The Ising ferromagnet in a field on a two-dimensional net with coordination 2, 3, 4, 5 and 6, from its Lee–Yang zeros

The infinite net has sites A to E in each cell (r₁,r₂). The bonds are A–B, A–E(0,−1), B–B(1,0), B–C, C–D, C–D(1,0), D–D(1,0), D–E, D–E(−1,0), E–E(1,0) and their translates, where a bare letter means cell 0. Relative to all spins up, each bond of unlike spins has weight u = e^(−2βJ) = 3/4, and each down spin z = e^(−2βh) = 1/2. Bound p = lim (ln Z)/N per site.

Bounds, including that on the zeros' angle, are rounded outwards (lower ones down, upper ones up). Gaps come from the printed numbers.

By Lee and Yang all zeros lie at z = e^(iθ), so p is the mean of g(x) = ½ ln(1/4 + (1/2)x) over x = 2 − 2cos θ in [0, 4], and g's derivatives alternate in sign. The cluster expansion p = Σ bₖzᵏ gives cₖ = ⟨cos kθ⟩ = −k bₖ, and then ⟨x⟩ = 2 − 2c₁, ⟨x²⟩ = 6 − 8c₁ + 2c₂, and so on.

A cell has one site of coordination 2, one site of coordination 3, one site of coordination 4, one site of coordination 5 and one site of coordination 6, ten bonds, three triangles and three four-rings. Expanding the density of down spins on Weitz's tree of self-avoiding walks gives, per cell of five sites:
5b₁ = u² + u³ + u⁴ + u⁵ + u⁶, so c₁ ≈ −0.3432
5b₂ = (1/2)u⁴ + 2u⁵ − (1/2)u⁶ − (1/2)u⁸ − (1/2)u¹⁰ − 2u¹¹ − (3/2)u¹², so c₂ ≈ −0.1335
5b₃ = u⁵ + (4/3)u⁶ − u⁸ + (1/3)u⁹ − 4u¹⁰ + (10/3)u¹² − 7u¹³ − 4u¹⁴ + (1/3)u¹⁵ + 2u¹⁶ + 6u¹⁷ + (10/3)u¹⁸, so c₃ ≈ −0.07841
5b₄ = u⁶ + 3u⁷ + (1/4)u⁸ − 6u⁹ − 5u¹⁰ + 2u¹¹ + (43/4)u¹² − 21u¹⁴ − 9u¹⁵ + (19/4)u¹⁶ − 6u¹⁷ + 15u¹⁸ + 36u¹⁹ + (47/4)u²⁰ − 10u²² − 20u²³ − (35/4)u²⁴, so c₄ ≈ −0.02008
5b₅ = 2u⁷ + 3u⁸ − u⁹ − (54/5)u¹⁰ − 10u¹¹ + 19u¹² + 15u¹³ + 2u¹⁴ − (54/5)u¹⁵ − 77u¹⁶ − 51u¹⁷ + 27u¹⁸ + 98u¹⁹ + (666/5)u²⁰ + 21u²¹ − 4u²² + 17u²³ − 123u²⁴ − (749/5)u²⁵ − 43u²⁶ + 49u²⁸ + 70u²⁹ + (126/5)u³⁰, so c₅ ≈ 0.01304
The next cₖ are about 0.0170, 0.0326, 0.0422, 0.0323, −0.00138.

For k = 0, 1, …, the moments mₖ = ⟨xᵏ⟩ begin 1, 27509/10240, then about 8.47880, 28.8518, 102.181, 370.750. The means of (4 − x)xᵏ begin 13451/10240, then about 2.26690, 5.06341, 13.2262, 37.9736. These means, and the rules and series below, use the unrounded cₖ.

A Gauss, Radau or Lobatto rule replaces the spectrum by a few weighted nodes with the same moments up to order K, fixing none, one or both ends of x's range as nodes. The others are the roots of a polynomial that is orthogonal under the weight which vanishes at those ends. The rule integrates a Hermite interpolant of g, whose remainder has one sign, so rules with a node at 0 give lower bounds and the others upper bounds.
K = 1: Lobatto gives 0.3284 g(0) + 0.6716 g(4) ≈ −0.228 + 0.272, so p ≥ 0.044.
   Gauss gives g(2.686), so p ≤ 0.233.
K = 2: Radau gives 0.14883 g(0) + 0.8512 g(3.156) ≈ −0.1032 + 0.2567, so p ≥ 0.153.
   Radau gives 0.5776 g(1.726) + 0.4224 g(4) ≈ 0.0309 + 0.1713, so p ≤ 0.203.
K = 3: Lobatto gives 0.074669 g(0) + 0.5746 g(2.234) + 0.35077 g(4) ≈ −0.052 + 0.090 + 0.142, so p ≥ 0.180.
   Gauss, from the roots of x² − 4.813x + 4.452, gives 0.3792 g(1.249) + 0.6208 g(3.564) ≈ −0.025 + 0.220, so p ≤ 0.195.
K = 4: Radau, from the roots of x² − 5.31724x + 6.04225, gives 0.039170 g(0) + 0.41529 g(1.6457) + 0.54554 g(3.6715) ≈ −0.0272 + 0.0146 + 0.2005, so p ≥ 0.1879.
   Radau, from the roots of x² − 3.89820x + 2.87263, gives 0.268536 g(0.98662) + 0.46340 g(2.9116) + 0.268067 g(4) ≈ −0.0398 + 0.1237 + 0.1087, so p ≤ 0.1926.

Gaps are relative to the last row's midpoint, p ≈ 0.192, and K = 9 is skipped.
K | p ≥ | p ≤ | gap/p
5 | 0.1904 | 0.1920 | 0.83%
6 | 0.19125 | 0.19177 | 0.27%
7 | 0.19153 | 0.19171 | 0.094%
8 | 0.191634 | 0.191691 | 0.030%
10 | 0.1916765 | 0.1916827 | 0.0032%
These rules and 10 exact moments took 5 s. The cluster expansion begins with about 0.1716 + 0.01668 + 0.003267 + 0.0003138 ≈ 0.1919. Over a range of z, K = 8 gives:
z | p ≥ | p ≤
1/10 | 0.035015 | 0.035016
1/4 | 0.090397 | 0.090398
1/2 | 0.191634 | 0.191691
3/4 | 0.30441 | 0.30536
9/10 | 0.3751 | 0.3785

The magnetization is M = ⟨(3/4)/(1/4 + (1/2)x)⟩. That function's derivatives have the opposite signs, so the K = 10 rules swap sides and give 0.57018 ≤ M ≤ 0.57029. The lowest node of the upper rule for p, x = 0.5784, proves that zeros come within 0.781 radians of z = 1.